Positive kernels for the spin-½ chain with XX couplings 2/(r(r + 1))

Each site n ∈ ℤ has a spin Sₙ of length ½ (ħ = 1), and

H = Σₙ Σᵣ J(r) (SˣₙSˣₙ₊ᵣ + SʸₙSʸₙ₊ᵣ),

with J(r) = 2/(r(r + 1)) for every r ≥ 1. Bound the ground-state energy per site, e, with no cut-off on the range.

Bounds are rounded outwards (lower ones down, upper ones up), and each term of a lower bound, such as the self-energy, is rounded down. Gaps and percentages come from the printed numbers.

For a block of ℓ adjacent spins with total spin T, let Q(ℓ) = (Tˣ)² + (Tʸ)² ≥ 0. Summed over positions, it holds each pair at distance r < ℓ with weight 2(ℓ − r), and each [(Sˣₙ)² + (Sʸₙ)²] with weight ℓ. Since J = 1, 1/3, 1/6, 1/10, 1/15, 1/21, … is convex, the numbers a(ℓ) = [J(ℓ − 1) − 2J(ℓ) + J(ℓ + 1)]/2 are positive: a(4) = 1/60, a(5) = 1/140, a(6) = 1/280, a(7) = 1/504, …. Per site, the sum of a(ℓ)Q(ℓ) over ℓ ≥ 4 is ½G(0) [(Sˣₙ)² + (Sʸₙ)²] + Σᵣ G(r) [SˣₙSˣₙ₊ᵣ + SʸₙSʸₙ₊ᵣ], where G equals J for r ≥ 3 and continues inwards along a straight line, G(2) = 7/30, G(1) = 3/10 and G(0) = 11/30. G is called a positive kernel because this operator is nonnegative. Odd blocks have half-integer spin and Q ≥ 1/2, so it is even at least (1/2)[a(5) + a(7) + …] ≥ 0.0053.

Taking that operator out of H leaves J − G = 7/10 at r = 1 and 1/10 at r = 2, and the self-energy −(11/60) [(Sˣₙ)² + (Sʸₙ)²] = −11/120. Apart from that constant, this is the sum of the translates of

K = (7/20) (Sˣ₁Sˣ₂ + Sʸ₁Sʸ₂ + Sˣ₂Sˣ₃ + Sʸ₂Sʸ₃) + (1/10) (Sˣ₁Sˣ₃ + Sʸ₁Sʸ₃),

and so at least K's lowest level per site. The sectors of K begin at (1 − 3√11)/40 ≈ −0.22375 for total Sᶻ = ±½ (3 states) and 0 for ±3/2 (1). So e ≥ −0.2238 − 0.0917 + 0.0053 = −0.3102.

A matrix-product state of bond dimension 24, with blocks of over 49 spins bounded piecewise by Cauchy–Schwarz, gives e ≤ −0.2750. It has ⟨Q(4)⟩ = 0.50, ⟨Q(5)⟩ = 0.63, ⟨Q(6)⟩ = 0.59, ⟨Q(7)⟩ = 0.69 and ⟨Q(12)⟩ = 0.80. Its Σ a(ℓ)[⟨Q(ℓ)⟩ − min Q(ℓ)] over 4 ≤ ℓ ≤ 49 is 0.014, which is 40% of the gap from −0.2750 down to −0.3102.

Using only blocks with ℓ ≥ 6 gives G(0), …, G(4) ≈ 0.1619, 0.1429, 0.1238, 0.1048, 0.0857, so J − G ≈ 0.8571, 0.2095, 0.0619, 0.0143. Sharing each remaining term unevenly among its copies on five spins gives

K = 0.16 (Sˣ₁Sˣ₂ + Sʸ₁Sʸ₂) + 0.26855 (Sˣ₂Sˣ₃ + Sʸ₂Sʸ₃) + 0.26855 (Sˣ₃Sˣ₄ + Sʸ₃Sʸ₄) + 0.16 (Sˣ₄Sˣ₅ + Sʸ₄Sʸ₅) + 0.08 (Sˣ₁Sˣ₃ + Sʸ₁Sʸ₃) + 0.0495 (Sˣ₂Sˣ₄ + Sʸ₂Sʸ₄) + 0.08 (Sˣ₃Sˣ₅ + Sʸ₃Sʸ₅) + 0.03095 (Sˣ₁Sˣ₄ + Sʸ₁Sʸ₄) + 0.03095 (Sˣ₂Sˣ₅ + Sʸ₂Sʸ₅) + 0.0143 (Sˣ₁Sˣ₅ + Sʸ₁Sʸ₅).

The sectors of K begin at −0.2529 for total Sᶻ = ±½, −0.182 for ±3/2 and 0 for ±5/2. So e ≥ −0.2529 − 0.0405 (self-energy) + 0.0018 (odd blocks) − 0.0001 (rounding of the couplings) = −0.2917.

Below, couplings that fit in a cluster are bounded by minimizing over density matrices with equal left and right marginals. The longer ones are each set to their least value, −0.5 J(r), or absorbed in a kernel that equals J at those distances. It is the straight line, or an optimized one that may hold any squares of weighted sums of 25 adjacent spins and reweight the odd blocks. A gap is the distance to −0.2750 as a fraction of |e| ≈ 0.2750.

spins | ΣJ beyond the cluster | bond by bond | gap | straight line | gap | optimized | gap | its time
3 | 0.67 | −0.614 | 123% | −0.3101 | 13% | −0.309 | 12% | 0.08 s
4 | 0.50 | −0.588 | 114% | −0.309 | 12% | −0.308 | 12% | 0.1 s
5 | 0.40 | −0.482 | 75% | −0.2916 | 6.0% | −0.291 | 5.8% | 0.1 s
6 | 0.33 | −0.471 | 71% | −0.2912 | 5.9% | −0.291 | 5.8% | 0.2 s
7 | 0.29 | −0.423 | 54% | −0.2847 | 3.5% | −0.2842 | 3.3% | 0.3 s
8 | 0.25 | −0.417 | 52% | −0.2845 | 3.5% | −0.2842 | 3.3% | 2 s

Altogether −0.2842 ≤ e ≤ −0.2750. The lower bound comes from the table's optimized entry for eight spins, by a separate certificate that is not printed. On eight spins the optimized kernel leaves a gap of 0.0092, 15 times smaller than the 0.1420 from bounding far bonds one by one. The kernels there, and the uncertified means of SˣₙSˣₙ₊ᵣ + SʸₙSʸₙ₊ᵣ, are:

r | J | straight-line G | optimized G | mean with the optimized G | in the trial state
0 | – | 0.072 | 0.072 | – | –
1 | 1.0 | 0.067 | 0.067 | −0.322 | −0.313
2 | 0.33 | 0.061 | 0.063 | 0.171 | 0.158
3 | 0.17 | 0.056 | 0.057 | −0.158 | −0.130
4 | 0.10 | 0.050 | 0.052 | 0.138 | 0.101
5 | 0.067 | 0.044 | 0.046 | −0.158 | −0.090
6 | 0.048 | 0.039 | 0.040 | 0.171 | 0.077
7 | 0.036 | 0.033 | 0.034 | −0.322 | −0.071